A ladder of bounds on the lowest ¹A′, ³A′ and ³A″ levels of BH₂⁵⁺ (isosceles triangle with apex angle 90°, R = 1 bohr)

Two electrons move in the continuum around fixed nuclei: B and H(2) are each a distance R from H(1), at an angle of 90°, where R = 1. In atomic units Ĥ = h₁ + h₂ + 1/r₁₂, with h = −∇²/2 − 5/r_B − 1/r_H(1) − 1/r_H(2). Energies omit the nuclear repulsion, 1/1 + 5/1 + 5/1.414 ≈ 9.536. The point group is Cs, with B at (0.32, 0, 0), H(1) at (−0.57, −0.45, 0) and H(2) at (−1.02, 0.45, 0). In each of the sectors ¹A′ (totally symmetric), ³A′ and ³A″ (transforming like z), the levels are E₀ ≤ E₁ ≤ …, with each multiplet counted once. Enclose E₀.

Bounds are rounded outwards (lower ones and ρ down, upper ones up). Percentage gaps come from the printed numbers.

The simplest bound unites the centres. With the hydrogen-like g_A = −∇²/2 − 7/r_A, h = (5/7)g_B + (1/7)g_H(1) + (1/7)g_H(2), so dropping the repulsion and filling each g's shells gives at least −49 for singlets (1s²) and −30.625 for triplets (1s 2s). The states of h below −1.94 are counted by the eigenvalues above 1 of its Birman–Schwinger kernel. Expanding that in 1518 Sturmians, with a bound on the rest, shows that eigenvalue number 15 is at most 0.932, so there are only 14: 10×a′ + 4×a″. Gaussian orbitals |i⟩ approximate those, and 11×a′ + 4×a″ more allow for correlation. Bounds on their residuals prove h ≥ Σ eᵢ|i⟩⟨i| − 1.94(1 − P), where P projects on all 29. These are the main ones used below, with their radius about the centre of charge, their mean inverse distance from each kind of centre (which shows where they sit) and their e:

orbital | √⟨r²⟩ | ⟨1/r_B⟩ | ⟨1/r_H(1)⟩ | ⟨1/r_H(2)⟩ | e
1a′ | 0.465 | 4.99 | 1.01 | 0.71 | −14.216
2a′ | 0.921 | 1.28 | 1.69 | 1.17 | −5.673
3a′ | 1.03 | 1.28 | 0.96 | 0.82 | −4.738
1a″ | 1.03 | 1.31 | 0.88 | 0.68 | −4.614
4a′ | 1.3 | 1.32 | 0.65 | 0.52 | −4.253
5a′ | 1.5 | 0.87 | 0.84 | 1.27 | −3.123
2a″ | 1.7 | 0.73 | 0.73 | 0.71 | −2.665
3a″ | 1.8 | 0.67 | 0.63 | 0.55 | −2.453
4a″ | 2.3 | 0.64 | 0.50 | 0.43 | −2.250

¹A′ has 21·22/2 (a′⊗a′) + 8·9/2 (a″⊗a″) = 267 configurations. ³A′ has 21·20/2 (a′⊗a′) + 8·7/2 (a″⊗a″) = 238 configurations. ³A″ has 21·8 (a′⊗a″) = 168 configurations. Without repulsion a configuration has its bare energy, the sum of its e. A state with an electron outside P is only known to lie above −14.216 − 1.94 = −16.156, a ceiling on every bound from these orbitals. Bazley's projection restores part of the repulsion: by Cauchy–Schwarz, 1/r₁₂ is at least the operator that is (Q r₁₂ Q)⁻¹ on a set Q of configurations and 0 elsewhere, so that replacement lowers every level.

Alone in Q, a configuration is lifted by 1/⟨r₁₂⟩, which is less than its true ⟨1/r₁₂⟩, while the others stay at their bare energies. The lowest few are:

sector | configuration | bare | ⟨r₁₂⟩ | bare + 1/⟨r₁₂⟩ | ⟨1/r₁₂⟩
¹A′ | (1a′)² | −14.216 − 14.216 = −28.432 | 0.4383 | −26.15 | 3.12
¹A′ | 1a′ 2a′ | −14.216 − 5.673 = −19.889 | 1.047 | −18.93 | 1.28
¹A′ | 1a′ 3a′ | −14.216 − 4.738 = −18.954 | 0.9850 | −17.94 | 1.33
¹A′ | 1a′ 4a′ | −14.216 − 4.253 = −18.469 | 1.097 | −17.56 | 1.28
³A′ | 1a′ 2a′ | −14.216 − 5.673 = −19.889 | 1.091 | −18.97 | 1.08
³A′ | 1a′ 3a′ | −14.216 − 4.738 = −18.954 | 1.041 | −17.99 | 1.15
³A′ | 1a′ 4a′ | −14.216 − 4.253 = −18.469 | 1.130 | −17.58 | 1.06
³A′ | 1a′ 5a′ | −14.216 − 3.123 = −17.339 | 1.608 | −16.72 | 0.786
³A″ | 1a′ 1a″ | −14.216 − 4.614 = −18.830 | 1.019 | −17.85 | 1.18
³A″ | 1a′ 2a″ | −14.216 − 2.665 = −16.881 | 1.711 | −16.30 | 0.704
³A″ | 1a′ 3a″ | −14.216 − 2.453 = −16.669 | 1.744 | −16.10 | 0.667
³A″ | 1a′ 4a″ | −14.216 − 2.250 = −16.466 | 2.111 | −15.99 | 0.602

With Q made of all configurations of the lowest orbitals (11 s in all), each sector's first two levels are bounded as follows:

orbitals | size of Q in ¹A′ | E₀ ≥ | E₁ ≥ | size of Q in ³A′ | E₀ ≥ | E₁ ≥ | size of Q in ³A″ | E₀ ≥ | E₁ ≥
1 | 1 | −26.151 | −19.889 | 0 | −19.889 | −18.954 | 0 | −18.830 | −16.881
2 | 3 | −26.118 | −18.954 | 1 | −18.973 | −18.954 | 0 | −18.830 | −16.881
3 | 6 | −26.115 | −18.909 | 3 | −18.973 | −18.469 | 0 | −18.830 | −16.881
4 | 7 | −26.112 | −18.908 | 3 | −18.973 | −18.469 | 3 | −17.848 | −16.881
6 | 16 | −26.061 | −18.874 | 10 | −18.945 | −17.981 | 5 | −17.842 | −16.881
9 | 31 | −26.053 | −18.855 | 22 | −18.930 | −17.972 | 14 | −17.830 | −16.669
14 | 65 | −26.041 | −18.852 | 51 | −18.928 | −17.946 | 40 | −17.804 | −16.280
21 | 141 | −25.967 | −18.803 | 120 | −18.897 | −17.910 | 90 | −17.764 | −16.233
29 | 267 | −25.668 | −18.740 | 238 | −18.867 | −17.872 | 168 | −17.725 | −16.224

For a normalized ψ of K symmetrized correlated Gaussians, λ = ⟨Ĥ⟩ is an upper bound and r = (Ĥ − λ)ψ is the residual. If λ < ρ ≤ E₁, then (Ĥ − E₀)(Ĥ − ρ) ≥ 0, which gives Temple's E₀ ≥ λ − ‖r‖²/(ρ − λ). Even with half its kinetic energy, h is certified to stay above −29. So with T the electrons' kinetic energy and any s > 0, Ĥ + c ≥ (T + s)/2 for c = 58 + s/2. Dividing the product by Ĥ + c discounts the residual's short wavelengths, and gives the weighted bound E₀ ≥ λ − μ(ρ + c)/(ρ − λ) for a certified μ ≥ 2⟨r|(T + s)⁻¹|r⟩. Both norms are rounded up far enough to cover the rounding of λ.

¹A′ has ρ = −18.74, s = 20 and c = 68:

K | λ | ‖r‖² | μ | Temple's bound | weighted bound | seconds
2 | −24.935 | 299 | 1.10 | −73.2 | −33.682 | 0.05
4 | −25.329 | 207 | 0.296 | −56.8 | −27.542 | 0.1
8 | −25.450 | 97.8 | 0.0358 | −40.1 | −25.713 | 0.2
16 | −25.4643 | 43.9 | 0.00476 | −32.00 | −25.4992 | 0.4
32 | −25.46621 | 17.6 | 0.000608 | −28.09 | −25.47067 | 1.0
64 | −25.466430 | 5.59 | 5.16×10⁻⁵ | −26.298 | −25.466808 | 2.7
128 | −25.4664481 | 3.09 | 5.41×10⁻⁶ | −25.926 | −25.4664878 | 8.9

In the last row ρ − λ = 6.7264481, so the weighted bound subtracts 5.41×10⁻⁶·49.26/6.7264481 ≤ 0.0000397.

³A′ has ρ = −17.872, s = 20 and c = 68:

K | λ | ‖r‖² | μ | Temple's bound | weighted bound | seconds
4 | −18.625 | 138 | 0.287 | −201.9 | −37.731 | 0.1
8 | −18.769 | 95.7 | 0.118 | −125.5 | −25.364 | 0.2
16 | −18.837 | 54.9 | 0.0334 | −75.8 | −20.573 | 0.4
32 | −18.853 | 25.9 | 0.00742 | −45.3 | −19.233 | 1
64 | −18.8572 | 11.4 | 0.000816 | −30.5 | −18.8988 | 2.8
128 | −18.85752 | 4.71 | 9.28×10⁻⁵ | −23.64 | −18.86225 | 9.0
256 | −18.857563 | 2.83 | 1.53×10⁻⁵ | −21.73 | −18.858342 | 37

In the last row ρ − λ = 0.985563, so the weighted bound subtracts 1.53×10⁻⁵·50.128/0.985563 ≤ 0.000779.

³A″ has ρ = −16.224, s = 20 and c = 68:

K | λ | ‖r‖² | μ | Temple's bound | weighted bound | seconds
4 | −17.578 | 127 | 0.226 | −111.4 | −26.221 | 0.2
8 | −17.687 | 68.6 | 0.0387 | −64.6 | −19.057 | 0.3
16 | −17.707 | 33.3 | 0.00843 | −40.2 | −18.002 | 0.8
32 | −17.7120 | 13.9 | 0.00125 | −27.06 | −17.7555 | 1.8
64 | −17.71259 | 7.10 | 0.000287 | −22.49 | −17.72258 | 4.6
128 | −17.71269 | 5.31 | 7.57×10⁻⁵ | −21.28 | −17.71533 | 15
256 | −17.712714 | 3.37 | 2.40×10⁻⁵ | −19.98 | −17.713549 | 53

In the last row ρ − λ = 1.488714, so the weighted bound subtracts 2.40×10⁻⁵·51.776/1.488714 ≤ 0.000835.

Here are the lower bounds together. In brackets is each one's gap to the best upper bound, relative to the ionization energy (the ion's ground energy, from a separate trial function, less this level's upper bound: −14.215 + 25.466 = 11.251 for ¹A′, −14.215 + 18.857 = 4.642 for ³A′, −14.215 + 17.712 = 3.497 for ³A″).

method | ¹A′ | ³A′ | ³A″
united centres | −49 (209%) | −30.625 (253%) | −30.625 (369%)
bare | −28.432 (26%) | −19.889 (22%) | −18.830 (32%)
Bazley, one configuration | −26.151 (6.1%) | −18.973 (2.5%) | −17.849 (3.9%)
Bazley, 29 orbitals | −25.668 (1.8%) | −18.867 (0.20%) | −17.725 (0.35%)
Temple | −25.926 (4.1%) | −21.73 (62%) | −19.98 (65%)
weighted | −25.4664878 (0.00035%) | −18.858342 (0.017%) | −17.713549 (0.024%)
E₀ ∈ | [−25.4664878, −25.4664481] | [−18.858342, −18.857563] | [−17.713549, −17.712714]

³A′ − ¹A′ is in [6.6081061, 6.6089248], and the first row whose bound on ³A′ proves that order is "bare". ³A″ − ¹A′ is in [7.7528991, 7.7537738], and the first row whose bound on ³A″ proves that order is "bare". Adding at least 9.535 for the centres puts ¹A′ above −15.932, at least 6.040 above separated ground-state B³⁺ + H⁺ + H⁺ (at most −(5 − 5/16)² ≤ −21.972, by a screened 1s² trial function). Adding at least 9.535 for the centres puts ³A′ above −9.324, at least 3.676 above separated ground-state B⁴⁺ + H + H⁺ (−25/2 − 1/2 = −13). The lowest triplet is ³A′, as the same methods give ³A″ ≥ −17.713549. The last trial functions have these means, which are not bounds (Σ runs over the electrons, and equivalent centres are averaged):

state | kinetic energy | r₁₂ | 1/r₁₂ | Σ1/r_B | Σ1/r_H(1) | Σ1/r_H(2)
¹A′ | 21.973 | 0.484 | 2.808 | 9.357 | 2.033 | 1.428
³A′ | 15.387 | 1.18 | 0.984 | 6.128 | 2.649 | 1.937
³A″ | 15.026 | 1.15 | 1.049 | 6.108 | 1.859 | 1.388